Zero-point isotope shift between ¹²¹Sb⁷⁸Se and ¹²¹Sb⁸⁰Se

The ²Π state of ¹²¹Sb⁷⁸Se, not rotating and with electron spin ignored, is modelled in cm⁻¹ on the whole line by

H = −0.910804 d²/dx² + V, V = 28210y² + 2000y³ − 900y⁴ − 1400y⁵, y = 1 − e⁻ˣ < 1.

Here x = 1.6(r − 2.371) for a bond length r in Å, and the reduced mass 47.3818 u gives the kinetic coefficient K = 0.910804. V was fitted to CCSD(T)/def2-TZVPP energies from 2.15 to 2.65 Å (rms error 1 cm⁻¹ about its unrounded minimum) and made to keep a single well outside that range; the rounded numbers define H.

For ¹²¹Sb⁸⁰Se (reduced mass 48.1137 u) V is the same and K = 0.896949. With E(K) the lowest eigenvalue, bound Δ = E(0.910804) − E(0.896949), and the rms spread of r in ¹²¹Sb⁷⁸Se. All claims are about this model, not about experiment.

Bounds, including derived ones and any figure marked "at least", are rounded outwards (lower ones down, upper ones up). Percentages of Δ come from the printed bounds, and ⟨V⟩ is the printed upper bound less the kinetic energy.

Sturm's theorem gives V ≥ 26715(y + 0.00031)² − 0.049, a Morse curve, so at each K used below

E(K) ≥ 1.00031√(26715K) − K/4 − 0.049.

This is 155.75 for ¹²¹Sb⁷⁸Se and 154.57 for ¹²¹Sb⁸⁰Se. The state exp(−px − be⁻ˣ) has kinetic energy Kp/2. For ¹²¹Sb⁷⁸Se, p = 175.55 and b = 176 give 79.94582 and ⟨V⟩ ≈ 80.11132, so E ≤ 160.05714, with energy variance 0.5655. For ¹²¹Sb⁸⁰Se, p = 176.85 and b = 177.3 give 79.31272 and ⟨V⟩ ≈ 79.52414, so E ≤ 158.83686, with energy variance 0.5379. From V ≥ 26700(y + 0.0009)² − 1, the next levels are at least 465.2 and 461.6. Temple's inequality subtracts 0.5655/305.14 and 0.5379/302.76, leaving the lower bounds 160.05527 and 158.83507.

Subtracting gives −3.1 ≤ Δ ≤ 5.5 with the Morse bound, which does not even fix the sign. But H is linear in K, so E(K) is concave, and the slope Δ/0.013855 lies between those of chords reaching a distance h further out on either side, to fictitious masses. Errors in E are then multiplied by 0.013855/h, while curvature costs more as h grows. With h = 0.4, the Morse formula gives E(1.310804) ≥ 186.81 and E(0.496949) ≥ 115.08, so

(186.81 − 160.05714)/0.4 ≤ Δ/0.013855 ≤ (158.83686 − 115.08)/0.4, or 0.92 ≤ Δ ≤ 1.52.

The table repeats this with three grades of bound on E, each also calculated at the fictitious masses. The last multiplies the trial state by a sextic in y (5 ms per mass), which gives [160.0565510, 160.0565511] and [158.8362969, 158.8362970] for the two real ones.

Δ from | Morse | Temple | Temple, 7 functions
subtraction | [−3.1, 5.5] | [1.2184, 1.2221] | [1.2202540, 1.2202542]
h = 0.4 | [0.92, 1.52] | [1.10, 1.41] | [1.10, 1.41]
h = 0.1 | [0.5, 1.9] | [1.183, 1.262] | [1.183, 1.262]
h = 0.04 | [−0.4, 2.7] | [1.201, 1.240] | [1.202, 1.239]
h = 0.009 | [−6, 8] | [1.209, 1.231] | [1.212, 1.229]
h = 0.002 | [−29, 31] | [1.202, 1.238] | [1.214, 1.226]

With the Morse bound, chords at h = 0.4 narrow the width from 705% of Δ to 49%. With Temple's, subtraction (0.30% of Δ) beats the best chords (1.8%, at h = 0.009). With 7 functions, subtraction (1.6×10⁻⁵% of Δ) beats the best chords (0.98%, at h = 0.002). The table's best ends give 1.2202540 ≤ Δ ≤ 1.2202542 cm⁻¹. The harmonic rule √28210·(√0.910804 − √0.896949) = 1.223846 is too high by at least 0.0035; less the Morse term 0.013855/4 it is 1.220382, too high by at least 0.00012.

The slope dE/dK is ⟨−d²/dx²⟩. Chords to K = 0.910804 ± 0.0009, with 11 functions, put it between 87.714 and 87.758, so Heisenberg's inequality gives Var x ≥ 1/(4·87.758). In the other direction, the sum rule Σₙ(Eₙ − E₀)|x₀ₙ|² = 0.910804 gives Var x ≤ 0.910804/(E₁ − E₀). From V ≥ 26700(y + 0.001)² − 1, E₂ ≥ 773, and Lehmann's method with 10 functions proves E₁ − E₀ ≥ 318.852. Dividing by the scale 1.6 Å⁻¹, the rms spread of r in ¹²¹Sb⁷⁸Se lies in [3.3358, 3.3404] pm. A grid solution has 3.3383 pm, with 0.25% of the sum rule beyond n = 1 (both uncertified). The harmonic value 3.33135 pm is too low by at least 0.0044 pm.

Gaps and ratios use the printed bounds unless stated. Intermediate decimals and uncertified values are each rounded from full precision.